How a potential on Si polarizes the rest of HSiP

HSiP is linear, in the order H–Si–P along z. It has Si–H = 1.49 Å and Si–P = 1.96 Å. Ĥ is the Coulomb Hamiltonian of 10 electrons (20 more are frozen) in 9 orbitals: 7σ² 8σ² 9σ² 3π⁴ of Hartree–Fock (RHF) in cc-pVDZ, and the 4 virtual combinations closest to the STO-3G space. Its rounded integrals define a finite-basis problem, not the continuum one. Energies are in Eh, with totals counted from E(RHF) = −630.169 Eh. The Fock levels are 7σ −0.810 (58% on P), 8σ −0.639, 9σ −0.423 (65% on P), 3π −0.321 (59% on P), 4π 0.162 (59% on Si), 10σ 0.203 (39% on Si) and 11σ 0.670 (55% on Si). Percentages are uncertified weights of orbitals on atoms and, below, of vectors in excitations i → a of the RHF determinant (only the largest are listed).

ψ is the lowest of 1436 ¹A₁ states (in C₂v), with energy E₀. Let O_b be the number of valence electrons on atom b, in Löwdin-orthogonalized projections of the valence STO-3G functions. Adding −εO_a to Ĥ, where a is Si, changes ⟨O_b⟩ by εR_b to first order. Bound R_b, first when b is P. Bounds are rounded outwards. Widths are taken from the printed bounds; other table entries, intermediate steps and diagnostics use unrounded values.

As an exception, the self-response's ratio to the uncoupled one comes from the printed numbers. Its range is rounded outwards.

R_b = 2⟨f|K⁻¹|g⟩, where K = Ĥ − E₀, and f and g are the parts of O_aψ and O_bψ orthogonal to ψ. An untimed diagonalization, then verified, supplies ψ and the gap in K ⪰ Δ for each symmetry in which f has a part:
symmetry | states | lowest state | Δ | f consists of | ‖f‖ | ‖g‖ | ⟨f, g⟩
¹A₁ | 1435 | 93% 3π → 4π | 0.237 | 35% 3π → 4π and 13% 8σ → 10σ | 1.0637 | 0.8914 | −0.7677

For any x and y, with residuals r = f − Kx and s = g − Ky, J = ⟨f, y⟩ + ⟨x, s⟩ is off by ⟨r|K⁻¹|s⟩. As ‖2K⁻¹ − 1/Δ‖ ≤ 1/Δ, R_b lies in 2J + (⟨r, s⟩ ± ‖r‖‖s‖)/Δ (Barnsley–Robinson). With x = y = 0 this is (−0.7677 ± 1.064×0.8914)/0.237 ≈ [−7.24, 0.77]. Taking x = f/ω, with f's mean excitation energy ω = 0.734, and y likewise, gives −2.2052 + (−0.1247 ± 0.3731×0.3859)/0.237 ≈ [−3.34, −2.12]. Later rows make J stationary in larger spaces: the span of O_cψ over all atoms c, or excitations of the determinant. Widths are relative to the uncertified R_b = −2.62.
x and y | dimension | ms | 2J | centre shift | ± | R_b | relative width | R_a
x = y = 0 | 0 | 6 | 0 | −3.239 | 4.001 | [−7.24, 0.77] | 306% | [0.00, 9.55]
x ∝ f, y ∝ g | 1 | 12 | −2.205 | −0.526 | 0.608 | [−3.34, −2.12] | 47% | [3.08, 4.26]
span of all O_cψ | 2 | 11 | −2.215 | −0.539 | 0.612 | [−3.37, −2.14] | 47% | [3.09, 4.30]
singles | 8 | 24 | −1.63 | −2.638 | 2.978 | [−7.25, −1.29] | 227% | [2.41, 8.99]
up to doubles | 77 | 23 | −1.666 | −2.546 | 2.846 | [−7.06, −1.36] | 218% | [2.47, 8.80]
up to triples | 297 | 23 | −2.494 | −0.575 | 0.615 | [−3.69, −2.45] | 47% | [3.45, 4.75]
up to quadruples | 750 | 48 | −2.536 | −0.407 | 0.432 | [−3.38, −2.51] | 33% | [3.49, 4.45]
up to quintuples | 1162 | 100 | −2.6191 | −0.03 | 0.0312 | [−2.681, −2.617] | 2.4% | [3.585, 3.652]

The 2 vectors made from the correlated ψ give an interval 4.6 times narrower than the 77 excitations of the determinant.

For all atoms, beside the uncertified sum over uncoupled RHF orbitals:
b | bonds from Si | ⟨f, g⟩ | uncoupled | x ∝ f, y ∝ g | span of all O_cψ | up to quintuples | first of all the trial spaces to fix the sign
Si | 0 | 1.1314 | 5.855 | [3.08, 4.26] | [3.09, 4.30] | [3.585, 3.652] | x ∝ f, y ∝ g
H | 1 | −0.3637 | −0.905 | [−1.28, −0.68] | [−1.24, −0.64] | [−0.980, −0.960] | x ∝ f, y ∝ g
P | 1 | −0.7677 | −4.950 | [−3.34, −2.12] | [−3.37, −2.14] | [−2.681, −2.617] | x ∝ f, y ∝ g

The signs provably alternate with the number of bonds. By the best bounds on R_a, the self-response is 0.61 to 0.63 times the uncoupled one.